Bazley against Temple for masses 1.2, 1 and ∞ and charges −1, −1 and 3

In the 3D continuum (ħ = 1), three particles with masses 1.2, 1 and ∞ and charges −1, −1 and 3 have
H = 5p₁²/12 + p₂²/2 + 1/r₁₂ − 3/r₁₃ − 3/r₂₃.
E is the bottom of the spectrum, with particle 3 fixed.

Final and intermediate bounds are rounded outwards (lower ones down, upper ones up). Gaps come from the printed bounds.

1. Bazley's projection. Without 1/r₁₂ the ground state is exp(−3.6r₁₃ − 3r₂₃), at −5.4 − 9/2 = −9.9, and the next level is 27/8 higher. That alone gives E ≥ −9.9. The bare ground state has ⟨r₁₂⟩ = 3/7.2 + 3/6 − (3·3.6² + 7·3.6·3 + 3·3²)/(2·6.6³) ≤ 0.6707, so by Cauchy–Schwarz 1/r₁₂ is at least 1/0.6707 times its projector. That lifts this one state and leaves the next level where it is.
E ≥ −9.9 + min(1/0.6707, 27/8) ≥ −8.410. It also shows that H's second level is at least −6.525.

2. Unscreened exponents. For ψ = exp(−3.6r₁₃ − 3r₂₃),
Hψ/ψ = −9.9 + 1/r₁₂.
1/r₁₃ has mean and standard deviation 3.6, and 1/r₂₃ has 3, independently. Particle 2's cloud has the potential 1/r − (3 + 1/r)e^(−6r), and ⟨1/r₁₂²⟩ = ∫k dk/((1 + k²/51.84)(1 + k²/36))².
⟨1/r₁₂⟩ = 3.6·3·(3.6² + 3·3.6·3 + 3²)/6.6³ ≈ 2.04207
⟨1/r₁₂²⟩ = 2·10.8²·21.96/3.96² − 8·10.8⁴·ln(3.6/3)/3.96³ ≈ 7.12868, so Var(1/r₁₂) ≈ 2.9586
⟨1/(r₁₂r₁₃)⟩ = 3.6²·3·9.6/6.6² ≈ 8.56860, so their covariance is about 1.2171
⟨1/(r₁₂r₂₃)⟩ = 3²·3.6·10.2/6.6² ≈ 7.58678, so their covariance is about 1.4606
H's mean is −9.9 + 2.04207, between −7.858 and −7.857, so E ≤ −7.857. Its variance, about 2.9586, is at most 2.959.
Temple's inequality, mean − variance/(second level − mean), gives E ≥ −7.858 − 2.959/(7.857 − 6.525) ≥ −10.080.

3. Screened exponents. For ψ = exp(−3.3r₁₃ − 2.6r₂₃),
Hψ/ψ = −7.9175 − 0.25/r₁₃ − 0.4/r₂₃ + 1/r₁₂.
1/r₁₃ has mean and standard deviation 3.3, and 1/r₂₃ has 2.6, independently.
⟨1/r₁₂⟩ = 3.3·2.6·(3.3² + 3·3.3·2.6 + 2.6²)/5.9³ ≈ 1.81268
⟨1/r₁₂²⟩ = 2·8.58²·17.65/4.13² − 8·8.58⁴·ln(3.3/2.6)/4.13³ ≈ 5.62357, so Var(1/r₁₂) ≈ 2.3378
⟨1/(r₁₂r₁₃)⟩ = 3.3²·2.6·8.5/5.9² ≈ 6.91379, so their covariance is about 0.93195
⟨1/(r₁₂r₂₃)⟩ = 2.6²·3.3·9.2/5.9² ≈ 5.89582, so their covariance is about 1.1829
H's mean is −7.9175 − 0.25·3.3 − 0.4·2.6 + 1.81268, between −7.970 and −7.969, so E ≤ −7.969. Its variance, about (0.25·3.3)² + (0.4·2.6)² + 2.3378 − 0.5·0.93195 − 0.8·1.1829, is at most 2.688.
Temple's inequality gives E ≥ −7.970 − 2.688/(7.969 − 6.525) ≥ −9.832.

4. Retuned exponents, aimed at Temple's bound. For ψ = exp(−3.46r₁₃ − 2.75r₂₃),
Hψ/ψ = −105233/12000 − 7/(60r₁₃) − 0.25/r₂₃ + 1/r₁₂.
1/r₁₃ has mean and standard deviation 3.46, and 1/r₂₃ has 2.75, independently.
⟨1/r₁₂⟩ = 3.46·2.75·(3.46² + 3·3.46·2.75 + 2.75²)/6.21³ ≈ 1.910250
⟨1/r₁₂²⟩ = 2·9.515²·19.5341/4.4091² − 8·9.515⁴·ln(3.46/2.75)/4.4091³ ≈ 6.244017, so Var(1/r₁₂) ≈ 2.59496
⟨1/(r₁₂r₁₃)⟩ = 3.46²·2.75·8.96/6.21² ≈ 7.649089, so their covariance is about 1.03962
⟨1/(r₁₂r₂₃)⟩ = 2.75²·3.46·9.67/6.21² ≈ 6.561222, so their covariance is about 1.30803
H's mean is −105233/12000 − (7/60)·3.46 − 0.25·2.75 + 1.910250, between −7.951 and −7.950, so E ≤ −7.950. Its variance, about ((7/60)·3.46)² + (0.25·2.75)² + 2.59496 − (7/30)·1.03962 − 0.5·1.30803, is at most 2.334.
Temple's inequality gives E ≥ −7.951 − 2.334/(7.950 − 6.525) ≥ −9.589.

Result: −8.410 ≤ E ≤ −7.969. Relative to the trial state's total binding, 7.969, the gaps are 24.2% (no repulsion), 5.5% (Bazley), 26.5% (Temple, unscreened exponents), 23.4% (Temple, screened exponents) and 20.3% (Temple, retuned exponents). A large basis gives −8.030 (uncertified), 0.38 above the lower bound and 0.061 below the upper. By Eckart's inequality, the ground state's weight in exp(−3.3r₁₃ − 2.6r₂₃) is at least (7.969 − 6.525)/(8.410 − 6.525) ≥ 0.76.

Second case. Three particles with masses 1.2, 1 and ∞ and charges −3/4, −1 and 3 have
H = 5p₁²/12 + p₂²/2 + 3/(4r₁₂) − 9/(4r₁₃) − 3/r₂₃.

1. Bazley's projection. Without 3/(4r₁₂) the ground state is exp(−2.7r₁₃ − 3r₂₃), at −3.0375 − 9/2 = −7.5375, and the next level is 2.278125 higher. That alone gives E ≥ −7.538. The bare ground state has ⟨r₁₂⟩ = 3/5.4 + 3/6 − (3·2.7² + 7·2.7·3 + 3·3²)/(2·5.7³) ≤ 0.7706, so by Cauchy–Schwarz 3/(4r₁₂) is at least (3/4)/0.7706 times its projector.
E ≥ −7.5375 + min((3/4)/0.7706, 2.278125) ≥ −6.565. It also shows that H's second level is at least −5.260.

2. Unscreened exponents. For ψ = exp(−2.7r₁₃ − 3r₂₃),
Hψ/ψ = −7.5375 + 3/(4r₁₂).
1/r₁₃ has mean and standard deviation 2.7, and 1/r₂₃ has 3, independently. Particle 2's cloud has the potential 1/r − (3 + 1/r)e^(−6r), and ⟨1/r₁₂²⟩ = ∫k dk/((1 + k²/29.16)(1 + k²/36))².
⟨1/r₁₂⟩ = 2.7·3·(2.7² + 3·2.7·3 + 3²)/5.7³ ≈ 1.775332
⟨1/r₁₂²⟩ = 2·8.1²·16.29/1.71² − 8·8.1⁴·ln(3/2.7)/1.71³ ≈ 5.382057, so Var(1/r₁₂) ≈ 2.2303
⟨1/(r₁₂r₁₃)⟩ = 2.7²·3·8.7/5.7² ≈ 5.856233, so their covariance is about 1.0628
⟨1/(r₁₂r₂₃)⟩ = 3²·2.7·8.4/5.7² ≈ 6.282548, so their covariance is about 0.95655
H's mean is −7.5375 + (3/4)·1.775332, between −6.207 and −6.206, so E ≤ −6.206. Its variance, about (9/16)·2.2303, is at most 1.255.
Temple's inequality, mean − variance/(second level − mean), gives E ≥ −6.207 − 1.255/(6.206 − 5.260) ≥ −7.534.

3. Screened exponents. For ψ = exp(−2.4r₁₃ − 2.8r₂₃),
Hψ/ψ = −6.32 − 0.25/r₁₃ − 0.2/r₂₃ + 3/(4r₁₂).
1/r₁₃ has mean and standard deviation 2.4, and 1/r₂₃ has 2.8, independently.
⟨1/r₁₂⟩ = 2.4·2.8·(2.4² + 3·2.4·2.8 + 2.8²)/5.2³ ≈ 1.613473
⟨1/r₁₂²⟩ = 2·6.72²·13.6/2.08² − 8·6.72⁴·ln(2.8/2.4)/2.08³ ≈ 4.448216, so Var(1/r₁₂) ≈ 1.8449
⟨1/(r₁₂r₁₃)⟩ = 2.4²·2.8·8/5.2² ≈ 4.771598, so their covariance is about 0.89926
⟨1/(r₁₂r₂₃)⟩ = 2.8²·2.4·7.6/5.2² ≈ 5.288521, so their covariance is about 0.77080
H's mean is −6.32 − 0.25·2.4 − 0.2·2.8 + (3/4)·1.613473, between −6.270 and −6.269, so E ≤ −6.269. Its variance, about (0.25·2.4)² + (0.2·2.8)² + (9/16)·1.8449 − 0.375·0.89926 − 0.3·0.77080, is at most 1.143.
Temple's inequality gives E ≥ −6.270 − 1.143/(6.269 − 5.260) ≥ −7.403.

4. Retuned exponents, aimed at Temple's bound. For ψ = exp(−2.5r₁₃ − 2.9r₂₃),
Hψ/ψ = −8171/1200 − 1/(6r₁₃) − 0.1/r₂₃ + 3/(4r₁₂).
1/r₁₃ has mean and standard deviation 2.5, and 1/r₂₃ has 2.9, independently.
⟨1/r₁₂⟩ = 2.5·2.9·(2.5² + 3·2.5·2.9 + 2.9²)/5.4³ ≈ 1.676399
⟨1/r₁₂²⟩ = 2·7.25²·14.66/2.16² − 8·7.25⁴·ln(2.9/2.5)/2.16³ ≈ 4.801534, so Var(1/r₁₂) ≈ 1.9912
⟨1/(r₁₂r₁₃)⟩ = 2.5²·2.9·8.3/5.4² ≈ 5.159036, so their covariance is about 0.96804
⟨1/(r₁₂r₂₃)⟩ = 2.9²·2.5·7.9/5.4² ≈ 5.696073, so their covariance is about 0.83452
H's mean is −8171/1200 − (1/6)·2.5 − 0.1·2.9 + (3/4)·1.676399, between −6.259 and −6.258, so E ≤ −6.258. Its variance, about ((1/6)·2.5)² + (0.1·2.9)² + (9/16)·1.9912 − 0.25·0.96804 − 0.15·0.83452, is at most 1.011.
Temple's inequality gives E ≥ −6.259 − 1.011/(6.258 − 5.260) ≥ −7.273.

Result: −6.565 ≤ E ≤ −6.269. Relative to the trial state's total binding, 6.269, the gaps are 20.2% (no repulsion), 4.7% (Bazley), 20.2% (Temple, unscreened exponents), 18.1% (Temple, screened exponents) and 16.0% (Temple, retuned exponents). A large basis gives −6.305 (uncertified). By Eckart's inequality, the ground state's weight in exp(−2.4r₁₃ − 2.8r₂₃) is at least (6.269 − 5.260)/(6.565 − 5.260) ≥ 0.77.

Third case. Three particles with masses 1.2, 1 and ∞ and charges −3/2, −1 and 3 have
H = 5p₁²/12 + p₂²/2 + 3/(2r₁₂) − 9/(2r₁₃) − 3/r₂₃.

1. Bazley's projection. Without 3/(2r₁₂) the ground state is exp(−5.4r₁₃ − 3r₂₃), at −12.15 − 9/2 = −16.65, and the next level is 27/8 higher. That alone gives E ≥ −16.65. The bare ground state has ⟨r₁₂⟩ = 3/10.8 + 3/6 − (3·5.4² + 7·5.4·3 + 3·3²)/(2·8.4³) ≤ 0.5856, so by Cauchy–Schwarz 3/(2r₁₂) is at least (3/2)/0.5856 times its projector.
E ≥ −16.65 + min((3/2)/0.5856, 27/8) = −4297/305 ≥ −14.089. It also shows that H's second level is at least −13.275.

2. Screened exponents. For ψ = exp(−5.3r₁₃ − 2r₂₃),
Hψ/ψ = −3289/240 − 1/(12r₁₃) − 1/r₂₃ + 3/(2r₁₂).
1/r₁₃ has mean and standard deviation 5.3, and 1/r₂₃ has 2, independently. Particle 2's cloud has the potential 1/r − (2 + 1/r)e^(−4r), and ⟨1/r₁₂²⟩ = ∫k dk/((1 + k²/112.36)(1 + k²/16))².
⟨1/r₁₂⟩ = 5.3·2·(5.3² + 3·5.3·2 + 2²)/7.3³ ≈ 1.740885
⟨1/r₁₂²⟩ = 2·10.6²·32.09/24.09² − 8·10.6⁴·ln(5.3/2)/24.09³ ≈ 5.385557, so Var(1/r₁₂) ≈ 2.3549
⟨1/(r₁₂r₁₃)⟩ = 5.3²·2·9.3/7.3² ≈ 9.804354, so their covariance is about 0.57766
⟨1/(r₁₂r₂₃)⟩ = 2²·5.3·12.6/7.3² ≈ 5.012573, so their covariance is about 1.5308
H's mean is −3289/240 − (1/12)·5.3 − 2 + (3/2)·1.740885, between −13.535 and −13.534, so E ≤ −13.534. Its variance, about ((1/12)·5.3)² + (2)² + (9/4)·2.3549 − 0.25·0.57766 − 3·1.5308, is at most 4.757.
Temple's inequality, mean − variance/(second level − mean), gives E ≥ −13.535 − 4.757/(13.534 − 13.275) ≥ −31.902.

3. Retuned exponents, aimed at Temple's bound. For ψ = exp(−5.36r₁₃ − 1.78r₂₃),
Hψ/ψ = −203323/15000 − 1/(30r₁₃) − 1.22/r₂₃ + 3/(2r₁₂).
1/r₁₃ has mean and standard deviation 5.36, and 1/r₂₃ has 1.78, independently.
⟨1/r₁₂⟩ = 5.36·1.78·(5.36² + 3·5.36·1.78 + 1.78²)/7.14³ ≈ 1.586324
⟨1/r₁₂²⟩ = 2·9.5408²·31.898/25.5612² − 8·9.5408⁴·ln(5.36/1.78)/25.5612³ ≈ 4.512655, so Var(1/r₁₂) ≈ 1.9962
⟨1/(r₁₂r₁₃)⟩ = 5.36²·1.78·8.92/7.14² ≈ 8.947836, so their covariance is about 0.44514
⟨1/(r₁₂r₂₃)⟩ = 1.78²·5.36·12.5/7.14² ≈ 4.164073, so their covariance is about 1.3404
H's mean is −203323/15000 − (1/30)·5.36 − 1.22·1.78 + (3/2)·1.586324, between −13.526 and −13.525, so E ≤ −13.525. Its variance, about ((1/30)·5.36)² + (1.22·1.78)² + (9/4)·1.9962 − 0.1·0.44514 − 3.66·1.3404, is at most 4.289.
Temple's inequality gives E ≥ −13.526 − 4.289/(13.525 − 13.275) = −30.682.

Result: −14.089 ≤ E ≤ −13.534. Relative to the trial state's total binding, 13.534, the gaps are 23.0% (no repulsion), 4.1% (Bazley), 136% (Temple, screened exponents) and 127% (Temple, retuned exponents). A large basis gives −13.611 (uncertified). By Eckart's inequality, the ground state's weight in exp(−5.3r₁₃ − 2r₂₃) is at least (13.534 − 13.275)/(14.089 − 13.275) ≥ 0.31.